Is there a gap in a chain of 3 species with biased exchange?

Each site of an infinite chain has the states |0⟩, |1⟩, |2⟩, and H = Σhᵢ, where hᵢ acts on 2 consecutive sites as P₁ + P₂ + P₃ + (1/4)P₄, with orthogonal projectors on
P₁: |01⟩ − 4|10⟩
P₂: |02⟩ − 4|20⟩
P₃: |12⟩ − 3|21⟩
P₄: |22⟩
Bound Δ, the infimum of the positive spectrum over all finite defects and domain walls between zero-energy states.

All bounds are rounded outwards (lower ones down, upper ones up). The percentage after “at least” comes from the printed bounds, and is rounded down.

The moves conserve the counts N(1) and N(2). Up to period 3, the repeating patterns on which no term acts are 0 and 1.

Upper bounds. H maps a finite defect in such patterns only to other shapes and positions of it, and any positive level among these is at least Δ (z is the Bloch phase per step, tried at ±1). A search of hundreds of defects for low levels gave these examples:
- …000 1 000… only hops, in steps of 1. On it 17H = 17 − 4z − 4z⁻¹. At z = 1 this is 9/17.
- …111 2 111… only hops, in steps of 1. On it 10H = 10 − 3z − 3z⁻¹. At z = 1 this is 2/5.

On 3 sites, h₁+h₂ splits the strings on which it acts into connected classes:
001 010 100 (and 2 more with this spectrum): [[1,−4,0], [−4,17,−4], [0,−4,16]]/17, eigenvalues 0, 13/17, 21/17
012 021 102 120 201 210: [[27,−51,−40,0,0,0], [−51,163,0,0,−40,0], [−40,0,170,−40,0,0], [0,0,−40,177,0,−51], [0,−40,0,0,170,−40], [0,0,0,−51,−40,313]]/170, eigenvalues 0, 13/17 (×2), 21/17 (×2), 2
022 202 220: [[21,−16,0], [−16,68,−16], [0,−16,81]]/68, characteristic polynomial 4624x³ − 11560x² + 8125x − 1317, eigenvalues 0.231, 0.902, 1.37
112 121 211: [[1,−3,0], [−3,10,−3], [0,−3,9]]/10, eigenvalues 0, 7/10, 13/10
122 212 221: [[7,−6,0], [−6,20,−6], [0,−6,23]]/20, characteristic polynomial 400x³ − 1000x² + 689x − 107, eigenvalues 0.219, 0.863, 1.42
222: 1/2

Lower bounds. Let εₘ be the least nonzero level of m consecutive terms with open ends. Terms more than 1 apart commute, so their products are ≥ 0, and ‖h‖ ≤ 1. Squaring the block and adding its translates, as Knabe did, then gives Δ ≥ (mεₘ − 1)/(m − 1). Gosset and Mozgunov's weights j(m + 1 − j) on the terms give (28/27)(ε₆ − 3/28) at m = 6. A semidefinite program also finds a γ for which H² − γH splits into positive m-term pieces and positive distant products, so Δ ≥ γ.
m | largest matrix | εₘ ≥ | in the class of | Knabe | Gosset–Mozgunov | unknowns in the program | γ | seconds
2 | 6 | 0.2185 | 122 | none | none | 4 | 0.399999 | 0.04
3 | 12 | 0.2129 | 1122 | none | none | – | not run | 0.01
4 | 30 | 0.2118 | 11122 | none | 0.0140 | – | not run | 0.03
5 | 90 | 0.2116 | 111122 | 0.0145 | 0.0751 | – | not run | 0.07
6 | 210 | 0.2115 | 1111122 | 0.0538 | 0.108 | – | not run | 0.3

A short certificate, checked exactly, is M = {h₁,h₂} + ΣᵢΣ_P aᵢ(P) g(P) Pᵢ ≥ 0, where h = Σg(P) P:
projector | g | a₁, a₂ | g − Σa
P₁, P₂ | 1 | 1/3, 4/15 | 2/5
P₃ | 1 | 3/10, 3/10 | 2/5
P₄ | 1/4 | −1/2, 7/20 | 2/5
The anticommutators have total weight 1 at distance 1, as in H², and farther terms commute and have products ≥ 0. So the translates of M add up to at most H² − (2/5)H, and Δ ≥ 2/5. On each class of connected states on which a term acts, M is
001 010 100 (and 2 more with this spectrum): [[68,−332,240], [−332,1653,−1300], [240,−1300,1360]]/4335, eigenvalues 0, 0.0478, 0.663
012 021 102 120 201 210: eigenvalues 0, 0.0478, 0.0610, 0.663, 0.681, …
022 202 220: eigenvalues 0.0522, 0.226, 0.895
112 121 211: [[3,−12,9], [−12,48,−36], [9,−36,27]]/100, eigenvalues 0 (×2), 39/50
122 212 221: [[67,−78,36], [−78,192,−174], [36,−174,238]]/400, eigenvalues 0.0244, 0.196, 1.02
222: 7/80

The certificate meets the last defect's level, so Δ = 2/5 exactly. The level ε₆ ≤ 0.2116, with ≈0, <1, <1, 1, 8, 91% of its energy on successive terms, lies at least 47% below Δ: the ends put it inside the bulk gap.